The magnetization curve of the spin-(½, 2) Heisenberg dimerized J₁–J₂ chain

Each cell n ∈ ℤ has spins aₙ and bₙ of lengths ½ and 2 (ħ = 1), and

H = H₀ − h Sᶻ_total, with H₀ = Σₙ [aₙ·bₙ − bₙ·aₙ₊₁ + 0.25 (aₙ·aₙ₊₁ + bₙ·bₙ₊₁)].

Bound M, the ground state's Sᶻ per cell, for h ≥ 0.

Bounds on energies, M and h are rounded outwards (lower ones down, upper ones up). Widths come from the printed bounds.

Let e(h) be the ground-state energy per cell. At h = 2.1, the translates of

K = 0.4 a₁·b₁ + 0.6 a₂·b₂ − b₁·a₂ + 0.25 a₁·a₂ + 0.25 b₁·b₂ − 1.05 aᶻ₁ − 1.05 aᶻ₂ − 1.05 bᶻ₁ − 1.05 bᶻ₂

add up to H. The lowest sectors of K begin at −4.631 for total Sᶻ = 1 (16 states), −5.0375 for 2 (12), −5.1102 for 3 (8) and −4.832 for 4 (4). So e(2.1) ≥ −5.111.

Below, L ≤ e comes in the same way from clusters of up to seven spins, with optimized weights. These are separate certificates, which are not printed, and L(2.1) = −4.99 improves on the bound from K. A matrix-product state with ⟨H₀⟩ ≤ ε and magnetization m (both rounded safely) gives e ≤ U = ε − hm, rounded up. Reversing all spins shows that M ≥ 0 for h > 0. A ground state at h is a trial state at h′, so (h′ − h)M ≤ U(h) − L(h′), and the best h′ on each side gives the last column. A cluster certificate proves M = 2.5 for h > 3.387.

h | ε | m | U | L | proved M
0 | −3.4974 | 0 | −3.4974 | −3.581 | within ±0.29
0.3 | −3.4717 | 0.156 | −3.5185 | −3.603 | 0 to 0.47
0.6 | −3.381 | 0.3566 | −3.5949 | −3.671 | 0.02 to 0.68
0.9 | −3.2216 | 0.5688 | −3.7335 | −3.8 | 0.21 to 0.88
1.2 | −2.9937 | 0.7858 | −3.9366 | −3.997 | 0.45 to 1.09
1.5 | −2.699 | 1.0041 | −4.2051 | −4.261 | 0.69 to 1.30
1.8 | −2.3396 | 1.2219 | −4.539 | −4.594 | 0.92 to 1.51
2.1 | −1.9169 | 1.4387 | −4.9381 | −4.99 | 1.14 to 1.70
2.4 | −1.4293 | 1.6554 | −5.4022 | −5.447 | 1.37 to 1.88
2.7 | −0.8689 | 1.8751 | −5.9316 | −5.965 | 1.61 to 2.07
3 | −0.2219 | 2.102 | −6.5279 | −6.552 | 1.87 to 2.28
3.3 | 0.5818 | 2.3566 | −7.1949 | −7.211 | 2.14 to 2.48
3.6 | 1.0625 | 2.5 | −7.9375 | −7.9375 | 2.5

The trial magnetization rises at every step of this grid until it saturates.

At h = 1.8, the rows 1.5 and 2.1 give (−4.261 + 4.539)/0.3 ≤ M ≤ (−4.539 + 4.99)/0.3. That interval depends on the cluster (a run of sites in the order a₁, b₁, a₂, …) as follows.

best of up to three clusters of each length, by the sum of both L | L(1.5) | L(2.1) | M(1.8) | width, as a part of saturation | time
a₁…b₂ | −4.438 | −5.111 | 0.33 to 1.91 | 63% | 0.1 s
b₁…b₃ | −4.316 | −5.035 | 0.74 to 1.66 | 37% | 0.4 s
a₁…b₃ | −4.292 | −5.014 | 0.82 to 1.59 | 31% | 1 s
first table (up to 7 spins) | −4.261 | −4.99 | 0.92 to 1.51 | 24% | 5 s

The rounded table can't prove an exactly flat plateau, but it limits how wide one can be. A state of magnetization M has ⟨H₀⟩ ≥ L + hM for every row of the first table. To be a ground state it must lie at or below every trial energy, which is possible only between the fields listed here for chosen values of M.

M | ⟨H₀⟩ ≥ | lowest h | highest h
1/2 | −3.35 | (−3.35 + 3.4717)/(0.5 − 0.156) ≥ 0.35 | (−2.9937 + 3.35)/(0.7858 − 0.5) ≤ 1.25
3/2 | −1.84 | (−1.84 + 2.3396)/(1.5 − 1.2219) ≥ 1.79 | (−0.8689 + 1.84)/(1.8751 − 1.5) ≤ 2.59